The best order of 6 unequal ions in a quartic well

6 classical particles move on the x axis: 2 of kind A (charge q = 2, trap energy 0.5x⁴), 3 of kind B (charge q = 3, trap energy 0.75x⁴) and 1 of kind C (charge q = 6, trap energy 1.5x⁴). A pair at distance r adds qq′/r. Find the order in the ground state, and enclose its energy E₀.

Bounds, including the cost of other orders, are rounded outwards (lower ones down, upper ones up), and the closest rival's energy down and its slack up. Percentages come from the printed bounds.

In a fixed order each pair energy is convex in x′ − x, so it lies above its tangent at trial positions, a constant force qq′/r². The particles then decouple. With G the net force on one from the others, minimizing qx⁴/4 − Gx gives E ≥ E_trial − Σ [qx⁴/4 − Gx + ¾(G⁴/q)^(1/3)] for that whole order. Take ACABBB at −2.09, −1.2, −0.28, 0.44, 1.22, 1.97. For each later particle, a row gives the distance, the pair energy and the force on that particle.
A₁ | 0.89, 13.483, 15.15 | 1.81, 2.21, 1.221 | 2.53, 2.372, 0.937 | 3.31, 1.813, 0.548 | 4.06, 1.478, 0.364
C₂ | 0.92, 13.043, 14.178 | 1.64, 10.976, 6.692 | 2.42, 7.438, 3.074 | 3.17, 5.678, 1.791
A₃ | 0.72, 8.333, 11.574 | 1.5, 4, 2.667 | 2.25, 2.667, 1.185
B₄ | 0.78, 11.538, 14.793 | 1.53, 5.882, 3.845
B₅ | 0.75, 12, 16
particle | G | qx³ | slack
A₁ | −18.22 | −18.259 | 2.9×10⁻⁵
C₂ | −10.585 | −10.368 | 0.00090
A₃ | −0.027 | −0.044 | 0.00034
B₄ | 0.565 | 0.256 | 0.022
B₅ | 5.082 | 5.448 | 0.0051
B₆ | 23.185 | 22.936 | 0.00088
The rows' pair energies sum to 21.356 + 37.135 + 15 + 17.42 + 12, and the trap adds 25.639. The minimum for ACABBB is therefore in [128.520, 128.551].

trial for ACABBB | lower | upper | gap/E₀
equal spacing 0.8 from −2, matched to the equilibrium | 116 | 130 | 11%
equilibrium rounded to 0.1 | 127.5 | 128.7 | 0.93%
equilibrium rounded to 0.01 | 128.520 | 128.551 | 0.024%
equilibrium rounded to 0.001 | 128.5482 | 128.5494 | 0.00093%

The closest rival, ABBBCA, taken at −2.107, −1.434, −0.671, 0.15, 1.196, 2.087, has the unbalanced forces 0.046, −0.039, −0.03, 0.056, −0.062, 0.035, so it can't go below its energy less its slack, 128.650 − 0.005 = 128.645. Certifying all 30 orders (up to reflection) at their equilibria, in interval arithmetic, took 0.03 s. The table has the lowest 14 and the highest two.
rank | order | spacings | E, at least
1 | ACABBB | 0.89, 0.92, 0.72, 0.78, 0.75 | 128.5493
2 | ABBBCA | 0.67, 0.76, 0.82, 1.05, 0.89 | 128.649
3 | ACBABB | 0.89, 1.03, 0.71, 0.68, 0.75 | 128.708
4 | ABBABC | 0.67, 0.75, 0.69, 0.70, 0.99 | 128.791
5 | ABBBAC | 0.67, 0.75, 0.80, 0.70, 0.88 | 128.794
6 | BBBAAC | 0.74, 0.76, 0.69, 0.60, 0.87 | 128.847
7 | ACBBAB | 0.89, 1.04, 0.82, 0.67, 0.66 | 128.900
8 | BBABAC | 0.74, 0.66, 0.69, 0.70, 0.88 | 128.902
9 | ABBACB | 0.67, 0.76, 0.72, 0.94, 0.98 | 128.941
10 | BBAABC | 0.74, 0.66, 0.59, 0.69, 0.98 | 128.942
11 | ABABBC | 0.66, 0.65, 0.68, 0.81, 0.99 | 128.951
12 | BBAACB | 0.75, 0.67, 0.62, 0.93, 0.98 | 129.036
13 | BABBAC | 0.65, 0.65, 0.79, 0.70, 0.88 | 129.066
14 | BABABC | 0.65, 0.65, 0.69, 0.70, 0.99 | 129.068
29 | BAACBB | 0.66, 0.58, 0.93, 1.02, 0.76 | 130.25
30 | AABCBB | 0.58, 0.66, 1.05, 1.03, 0.77 | 130.26
The first equilibrium's energy is at most 128.5494. So 128.5493 ≤ E₀ ≤ 128.5494, and the ground state is ACABBB. Any inequivalent order costs at least 0.099 more, about 0.077% of E₀.